Two-sided bounds for a Dirac particle in the soft-core Coulomb potential

In the continuum in three dimensions (ħ = c = 1, unit mass), the radial Dirac equations are G′ + κG/r = (1 + E − V)F and F′ − κF/r = (1 − E + V)G, with V = −0.8/√(r² + 4). Bound the lowest level above −1 for κ = −1 (1s1/2), κ = −2 (2p3/2) and κ = 1 (2p1/2). Errors are relative to the binding energy 1 − E.

Bounds are rounded outwards (lower ones down, upper ones up). Errors come from the printed numbers.

Eliminating F shows that Q = ∫[(G′ + κG/r)²/(1 + E − V) + (1 − E + V)G²] dr vanishes on an eigenfunction. Its denominator is positive for E > −1, as V ≤ 0. Completing the square with any guess y(r) for −F/G gives Q ≥ ∫(1 + y²)(L − E)G² dr, where L = V + (1 − y² + y′ − 2κy/r)/(1 + y²). So E ≥ inf L. Since Q falls as E rises, any G with Q < 0 at a trial energy under 1 puts a level below it (Talman's minimax). Averages are taken in G². From a simple start, and with coefficients from convex optimization, each step adds the term that does best and can be rounded and proved in interval arithmetic, with near ties going to the shorter formula. A few of the others, picked by rank, are compared with it, using unrounded and uncertified optima. The tables give L at a few radii, the lower bound's error, and the time to round and prove it. Errors are measured from the middle of a validated node count's interval.

Take κ = −1 (1s1/2). As V ≥ −0.8/r, E ≥ √(1 − 0.8²) ≥ 0.600 (184%).
1. With y = 0.2, L = V + (0.96 + 0.4/r)/1.04 ≥ 0.827, tightest at r ≈ 2.5.
2. Adding e^(−0.5r) removes 91% of the error. That gain would be 93% as large with r/(1 + r²) and 44% with r e^(−2r). With y = 0.225 − 0.225e^(−0.5r), y′ + 2y/r = 0.45/r + 0.1125(r − 4)e^(−0.5r)/r and L ≥ 0.8562, tightest at r ≈ 3.1.
3. Adding r/(1 + r²) removes 68% of the error. That gain would be 98% as large with e^(−2r) and 92% with r e^(−0.5r). With y = 0.229 − 0.229e^(−0.5r) − 0.0194r/(1 + r²), y′ + 2y/r = 0.458/r + 0.1145(r − 4)e^(−0.5r)/r − 0.0194(3 + r²)/(1 + r²)² and L ≥ 0.85811, tightest at r ≈ 0.84 and 4.0.
4. Adding r/(25 + r²) removes 82% of the error. That gain would be 91% as large with 1/(2 + r) and 3.7% with r/√(4 + r²). With y = 0.275 − 0.274e^(−0.5r) − 0.028r/(1 + r²) − 0.365r/(25 + r²), y′ + 2y/r = 0.55/r + 0.137(r − 4)e^(−0.5r)/r − 0.028(3 + r²)/(1 + r²)² − 0.365(75 + r²)/(25 + r²)² and L ≥ 0.85885, tightest at r ≈ 2.4 and 5.6.
A node count gives 0.85901673 < E < 0.85901675.
step | L(0.7) | L(1.9) | L(3.5) | L(5.7) | L(10) | error | time
1 | 1.095 | 0.836 | 0.835 | 0.858 | 0.883 | 23% | 20 ms
2 | 0.8816 | 0.8579 | 0.8563 | 0.8590 | 0.8697 | 2.0% | 60 ms
3 | 0.85821 | 0.85839 | 0.85818 | 0.85938 | 0.86858 | 0.64% | 0.1 s
4 | 0.85890 | 0.85899 | 0.85896 | 0.85886 | 0.85998 | 0.12% | 0.2 s
G = r e^(−0.37r) has ⟨V⟩ ≈ −0.204137 and ⟨0.37²/(1.8623 − V)⟩ ≈ 0.066345, whose sum is below −0.1377, so E ≤ 0.8623 (2.3%). G = r e^(−0.473√(r² + 6.25)) has ⟨V⟩ ≈ −0.208458258 and ⟨(0.473r/√(6.25 + r²))²/(1.859022 − V)⟩ ≈ 0.067480056, whose sum is below −0.140978, so E ≤ 0.859022 (0.0037%). The Schrödinger equation gives about 0.86024, rest mass included, which these bounds exclude even without the node count.

Take κ = −2 (2p3/2). As V ≥ −0.8/r, E ≥ √(1 − (0.8/2)²) ≥ 0.9165 (24%).
1. With y = 0.17, L = V + (0.9711 + 0.68/r)/1.0289 ≥ 0.9272, tightest at r ≈ 5.4.
2. Adding r/√(25 + r²) removes 85% of the error. That gain would be 92% as large with e^(−0.5r). With y = 0.09 + 0.0936r/√(25 + r²), y′ + 4y/r = 0.36/r + 0.0936(125 + 4r²)/(25 + r²)^(3/2) and L ≥ 0.93192, tightest at r ≈ 3.8 and 13.
3. Adding r/√(4 + r²) removes 82% of the error. That gain would be 73% as large with e^(−r). The constant drops out. With y = 0.065r/√(25 + r²) + 0.1155r/√(4 + r²), y′ + 4y/r = 0.065(125 + 4r²)/(25 + r²)^(3/2) + 0.462(5 + r²)/(4 + r²)^(3/2) and L ≥ 0.9326, tightest at r ≈ 8.6.
A node count gives 0.932744932 < E < 0.932744933.
step | L(2) | L(4.3) | L(7) | L(11) | L(20) | error | time
1 | 0.9914 | 0.9288 | 0.9283 | 0.9324 | 0.9371 | 8.2% | 10 ms
2 | 0.94696 | 0.93204 | 0.93235 | 0.93198 | 0.93216 | 1.2% | 50 ms
3 | 0.93477 | 0.93268 | 0.93265 | 0.93268 | 0.93353 | 0.22% | 90 ms
G = r² e^(−0.33r) has ⟨V⟩ ≈ −0.1200222 and ⟨0.33²/(1.93306 − V)⟩ ≈ 0.0530751, whose sum is below −0.06694, so E ≤ 0.93306 (0.47%). G = r² e^(−0.356√(r² + 6.25)) has ⟨V⟩ ≈ −0.1199886773 and ⟨(0.356r/√(6.25 + r²))²/(1.9327459 − V)⟩ ≈ 0.0527345278, whose sum is below −0.0672541, so E ≤ 0.9327459 (0.0014%).

Take κ = 1 (2p1/2).
1. With y = −1.29/r + 0.15, y′ − 2y/r = 3.87/r² − 0.3/r and L ≥ 0.9219, tightest at r ≈ 5.3.
2. Adding r/(1 + r) removes 97% of the error. That gain would be 99% as large with 1/(0.2 + r). With y = −1.19/r − 0.2818 + 0.4728r/(1 + r), y′ − 2y/r = 3.57/r² + 0.5636/r − 0.4728(1 + 2r)/(1 + r)² and L ≥ 0.9296, tightest at r ≈ 1.1, 5.0 and ∞.
3. Adding r/√(25 + r²) removes 85% of the error. That gain would be 95% as large with r/(4 + r²). With y = −1.192/r − 0.266 + 0.443r/(1 + r) + 0.0132r/√(25 + r²), y′ − 2y/r = 3.576/r² + 0.532/r − 0.443(1 + 2r)/(1 + r)² − 0.0132(25 + 2r²)/(25 + r²)^(3/2) and L ≥ 0.929774, tightest at r ≈ 4.2 and 9.0.
A node count gives 0.92980378 < E < 0.92980379.
step | L(2) | L(4) | L(6.6) | L(10) | L(20) | error | time
1 | 0.9802 | 0.9254 | 0.9232 | 0.9294 | 0.9404 | 11% | 90 ms
2 | 0.93066 | 0.92969 | 0.92968 | 0.92987 | 0.92995 | 0.29% | 0.2 s
3 | 0.929947 | 0.929776 | 0.929781 | 0.929776 | 0.929861 | 0.042% | 0.3 s
G = r² e^(−0.34r) has ⟨V⟩ ≈ −0.1230982 and ⟨(3/r − 0.34)²/(1.93006 − V)⟩ ≈ 0.0531570, whose sum is below −0.06994, so E ≤ 0.93006 (0.36%). G = r^2.24 e^(−0.384r) has ⟨V⟩ ≈ −0.124663277 and ⟨(3.24/r − 0.384)²/(1.9298074 − V)⟩ ≈ 0.054470582, whose sum is below −0.0701926, so E ≤ 0.9298074 (0.0051%).

Without the node counts, the best bounds above put E(−2) − E(−1) between 0.07357 and 0.07390, and E(1) − E(−2) between −0.00298 and −0.00279, which fixes the sign of this spin–orbit splitting.